SU(4) electrons at fillings 1/3, 3/5 and 4/3 of the n = 2 Landau level, between two metal gates

Electrons with four degenerate flavours on the infinite plane are confined to the n = 2 Landau level, with ν particles per flux quantum. Lengths are in magnetic lengths ℓ, and energies in e²/ℓ. Metal planes lie at distance 1.5 on both sides. The pair potential is v(r) = Σⱼ (−1)ʲ/√(r² + 9j²), summed over all integers j, with transform v̂(k) = 2π tanh(1.5k)/k. The level's form factor is F = 1 − x + (1/8)x², with x = k². We bound ε, the least interaction energy per particle less the uniform mean field, over all flavour states, in this projected model.

Bounds are rounded outwards: lower ones and their terms down, and upper ones (the trial states' energies) up. Gaps and percentages come from the printed numbers.

The guiding centres Rⱼ have a structure factor s = ⟨|Σⱼ exp(ik·Rⱼ)|²⟩/N ≥ 0, averaged over angles and without the mean density's peak. Write x = k² and [f] = ∫s f exp(−x/2) dx. A particle has on average aₘ = 2ν − 2(−1)ᵐ + [Lₘ] ≥ 0 partners of relative angular momentum m, with Laguerre's Lₘ(x). Swapping a pair's flavours gives −(−1)ᵐ, so the SU(4) generators' structure factor, also nonnegative, has moments [Lₘ]′ = 15/2 − (5/4)aₘ for even m and −15/2 + (3/4)aₘ for odd m. With U = (1 − x + (1/8)x²)² v̂/(4π), ε = ε₀ + [U]/2, where ε₀ = −½∫U exp(−x/2) dx = −0.24639, rounded down. Since s ≥ 0, any W ≤ U has [W] ≤ [U], and any Y ≥ 0 has [Y] ≥ 0. A certificate is a W whose moment the constraints bound from below. Interval arithmetic proves each inequality for all x > 0.

ν = 1/3.
W = 0.07535L₀ − 0.000075L₁ + 0.043375L₂ + 0.013425L₃ + 0.061075L₄ + 0.009725L₅ = 0.202875 − 0.419875x + 0.54735x²/2 − 0.354975x³/6 + 0.1097x⁴/24 − 0.009725x⁵/120 ≤ U
Y = 0.0002L₀ − 0.0001L₁ + 0.0001L₂ − 0.0001L₃ + 0.0001L₄ − 0.0001L₅ = 0.0001 + 0.0003x − 0.0006x²/2 + 0.0007x³/6 − 0.0004x⁴/24 + 0.0001x⁵/120 ≥ 0

x | 0.5 | 1.2 | 2.5 | 4 | 6.2 | 9.5 | 14.3
U | 0.1568 | 0.0002 | 0.1605 | 0.2488 | 0.0313 | 1.255 | 19.88
W | 0.0542 | 0.0002 | 0.1099 | 0.2029 | 0.0312 | 1.148 | 19.83
Y | 0.0002 | 0.0002 | 0.0002 | 0.0006 | 0.0012 | 0.0046 | 0.0856

So [W] − [Y]′ = 0.3082 − 0.40575ν + 0.0756a₀ + 0.0435a₂ + 0.0135a₃ + 0.0612a₄ + 0.0098a₅, and ε ≥ −0.24639 + 0.08647 = −0.15992.

ν = 3/5.
W = 0.052375L₀ + 0.0339L₂ + 0.0513L₄ + 0.0051L₅ = 0.142675 − 0.2985x + 0.3927x²/2 − 0.2562x³/6 + 0.0768x⁴/24 − 0.0051x⁵/120 ≤ U
Y = 0.0001L₀ ≥ 0

x | 0.5 | 1.2 | 2.5 | 4 | 7.6 | 9.5 | 18.8
U | 0.1568 | 0.0002 | 0.1605 | 0.2488 | 0.0697 | 1.255 | 80.25
W | 0.0374 | −0.00004 | 0.0773 | 0.1332 | 0.0693 | 1.193 | 80.13
Y | 0.0001 | 0.0001 | 0.0001 | 0.0001 | 0.0001 | 0.0001 | 0.0001

So [W] − [Y]′ = 0.2642 − 0.28535ν + 0.0525a₀ + 0.0339a₂ + 0.0513a₄ + 0.0051a₅, and ε ≥ −0.24639 + 0.04649 = −0.19990.

ν = 4/3. No short certificate was found that gains much.

Upper bounds come from Hartree–Fock states with full flavours and one partly filled. Uniform occupation f of a flavour gives its particles fε₀.

State | ν = 1/3 | ν = 3/5 | ν = 4/3
uniform occupation | −0.0821 | −0.1478 | −0.2053
stripes | −0.1268 (period 6.1) | −0.1762 (period 6.1) | −0.2165 (period 6.1)
triangular Wigner crystal | −0.1079 | −0.1613 (of holes) | −0.2117
triangular crystal of 2-particle bubbles | −0.1317 | −0.1744 (of holes) | −0.2177
triangular crystal of 3-particle bubbles | −0.1269 | −0.1770 (of holes) | −0.2165
triangular crystal of 4-particle bubbles | −0.1086 | −0.1707 (of holes) | −0.2119

Optimized lower bounds follow, first from the pair constraints up to a given m, and last with one group of them left out.

Constraints | ν = 1/3 | ν = 3/5 | ν = 4/3 | Time
s ≥ 0 alone | −0.2464 | −0.2464 | −0.2464 | –
m ≤ 1 | −0.2464 | −0.2464 | −0.2464 | 0.08 s
m ≤ 3 | −0.2464 | −0.2464 | −0.2464 | 0.09 s
m ≤ 5 | −0.1572 | −0.1994 | −0.2464 | 0.06 s
m ≤ 7 | −0.1546 | −0.1994 | −0.2464 | 0.1 s
m ≤ 11 | −0.1545 | −0.1993 | −0.2464 | 0.1 s
m ≤ 15 | −0.1545 | −0.1993 | −0.2464 | 0.2 s
m ≤ 19 | −0.1545 | −0.1993 | −0.2464 | 0.2 s
m ≤ 18 without aₘ ≥ 0 | −0.2464 | −0.2464 | −0.2464 | –
m ≤ 19 without the flavour channel | −0.1545 | −0.1993 | −0.2464 | –

With gaps relative to the best trial energy:
At ν = 1/3, −0.1545 ≤ ε ≤ −0.1317 (17%); at maximal polarization, the pair constraints of the one partly filled flavour give ε ≥ −0.1538.
At ν = 3/5, −0.1993 ≤ ε ≤ −0.1770 (13%); at maximal polarization, the pair constraints of the one partly filled flavour give ε ≥ −0.1949.
At ν = 4/3, −0.2464 ≤ ε ≤ −0.2177 (13%); at maximal polarization, the pair constraints of the one partly filled flavour give ε ≥ −0.2233.

The first amplitudes at the relaxations' optima are uncertified, and 0 means under 0.0005. They're left out for ν = 4/3.

m | 0 | 1 | 2 | 3 | 4 | 5 | 6 | 7
pseudopotential Vₘ | 0.209 | 0.0866 | 0.119 | 0.0776 | 0.115 | 0.0504 | 0.0296 | 0.0188
ν = 1/3: aₘ with pair constraints | 0 | 1.19 | 0 | 0 | 0 | 0 | 0 | 0
in the best trial state | 0 | 1.04 | 0 | 0.37 | 0 | 1.08 | 0 | 1.63
ν = 3/5: aₘ with pair constraints | 0 | 2.53 | 0 | 1.35 | 0 | 0 | 3.03 | 2.58
in the best trial state | 0 | 2.36 | 0 | 1.91 | 0 | 2.00 | 0 | 2.33